Is LiOK linear or bent?

Let ρ be the departure of the Li–O–K angle of LiOK from 180°, in radians, and model the bend as motion in a whole plane with radius ρ. In cm⁻¹,

H = −2.18∇² + V, V = 733ρ² + 412ρ⁴ + 79ρ⁶.

V was fitted to CCSD(T)/def2-TZVPP energies along a relaxed scan to ρ = 1.3 (rms error 0.9 cm⁻¹), and K = 2.18 comes from the mass-weighted length of that path's inner part; the rounded numbers define H. Its levels E(n, ℓ) have n radial nodes and angular momentum ℓ. Bound γ = 1 − 4[E(0,1) − E(0,0)]/[E(1,0) − E(0,0)], which is −1 for a harmonic linear molecule and +1 for a rigidly bent one. All claims are about this model, not about experiment.

Bounds, including derived ones, are rounded outwards (lower ones down, upper ones up). Slacks come from the printed numbers.

V is lowest at 180°, with harmonic quantum 2√(2.18·733) = 79.95. Put t = ρ². The uncertainty relation in sector ℓ is ⟨−∇²⟩⟨t⟩ ≥ (ℓ + 1)², so a line under V(t) gives a bound. V exceeds its tangent at t = b by (412 + 158b + 79t)(t − b)². For ℓ = 0, b = 0.05 gives −1.05 + 2√(2.18·774.7925), so E(0,0) ≥ 81.1. For ℓ = 1, b = 0.1 gives −4.28 + 4√(2.18·817.77), so E(0,1) ≥ 164.6. For ℓ = 2, b = 0.15 gives −9.80 + 6√(2.18·861.9325), so E(0,2) ≥ 250.2.

From above, the radial function ρ^p exp(−kt) has ⟨tʲ⟩ = (p + 1)…(p + j)/(2k)ʲ and kinetic energy 2Kk(1 + ℓ²/p), or 2Kk at ℓ = 0. For ℓ = 0, p = 0 and k = 9.71 give kinetic energy 42.3356 and ⟨V⟩ = 37.7446 + 2.1849 + 0.0647, so E(0,0) ≤ 82.330. For ℓ = 1, p = 1 and k = 9.96 give kinetic energy 86.8512 and ⟨V⟩ = 73.5944 + 6.2297 + 0.2399, so E(0,1) ≤ 166.916. For ℓ = 2, p = 2 and k = 10.2 give kinetic energy 133.4160 and ⟨V⟩ = 107.7941 + 11.8800 + 0.5583, so E(0,2) ≤ 253.649.

Barta's bound, the least local energy Hψ/ψ of a nodeless radial function, can follow the shape of V. The function exp(−16.369t)(1 + 0.365t)^19 has local energy

(82.2645 + 61.1154t − 16.9025t² + 166.137t³ + 112.559t⁴ + 10.5248t⁵)/(1 + 0.365t)²,

which dips to 82.2645 at t = 0 and 82.2610 at t = 0.079. The table gives its minimum, checked by Sturm's theorem, and each bound's slack, which is its distance to the opposite bound in the last row of the final table, relative to the zero-point energy 82.31.

ℓ | Barta's function | bound | slack | slack of the tangent | slack from above
0 | exp(−16.369t)(1 + 0.365t)^19 | 82.261 | 0.065% | 1.5% | 0.019%
1 | ρ exp(−16.89t)(1 + 0.349t)^21 | 166.73 | 0.17% | 2.8% | 0.053%
2 | ρ² exp(−19.566t)(1 + 0.26t)^38 | 253.37 | 0.24% | 4.1% | 0.097%

E(1,0) has a node, so Barta's bound does not reach it. Write V = −21.623184 + 925.7508ρ² + (446.76 + 79ρ²)(ρ² − 0.22)², and replace the square of R = ρ² − 0.22 by RPR ≤ R², where P projects on N states of the oscillator in front (and likewise for ρR, with ρ times those states), as Bazley and Fox do. That lowers every level and leaves a finite matrix. With Ritz values from above, in N + 2 states:

N | E(0,0) | E(0,1) | E(0,2) | E(1,0) | γ | time
1 | [81.33, 82.32] | [164.7, 166.9] | [250.3, 253.6] | [249.0, 256.0] | [−1.06, −0.88] | 10 ms
2 | [82.3101, 82.3142] | [166.8683, 166.8722] | [253.5652, 253.5690] | [251.5, 255.8] | [−1.000, −0.949] | 10 ms
3 | [82.31376, 82.31413] | [166.8705, 166.8721] | [253.5654, 253.5689] | [255.7832, 255.7892] | [−0.94982, −0.94970] | 10 ms
4 | [82.314124, 82.314127] | [166.87206, 166.87207] | [253.56886, 253.56889] | [255.7835, 255.7890] | [−0.949807, −0.949744] | 20 ms
5 | [82.314125, 82.314127] | [166.87206, 166.87207] | [253.56887, 253.56889] | [255.78893, 255.78897] | [−0.949746, −0.949745] | 20 ms

So in this model LiOK is close to the linear limit. E(1,0) − E(0,2), which is zero for an oscillator, lies in [2.2200, 2.2201].

Gaps and ratios use the printed bounds unless stated. Intermediate decimals and uncertified values are each rounded from full precision. The verdict uses the row N = 5.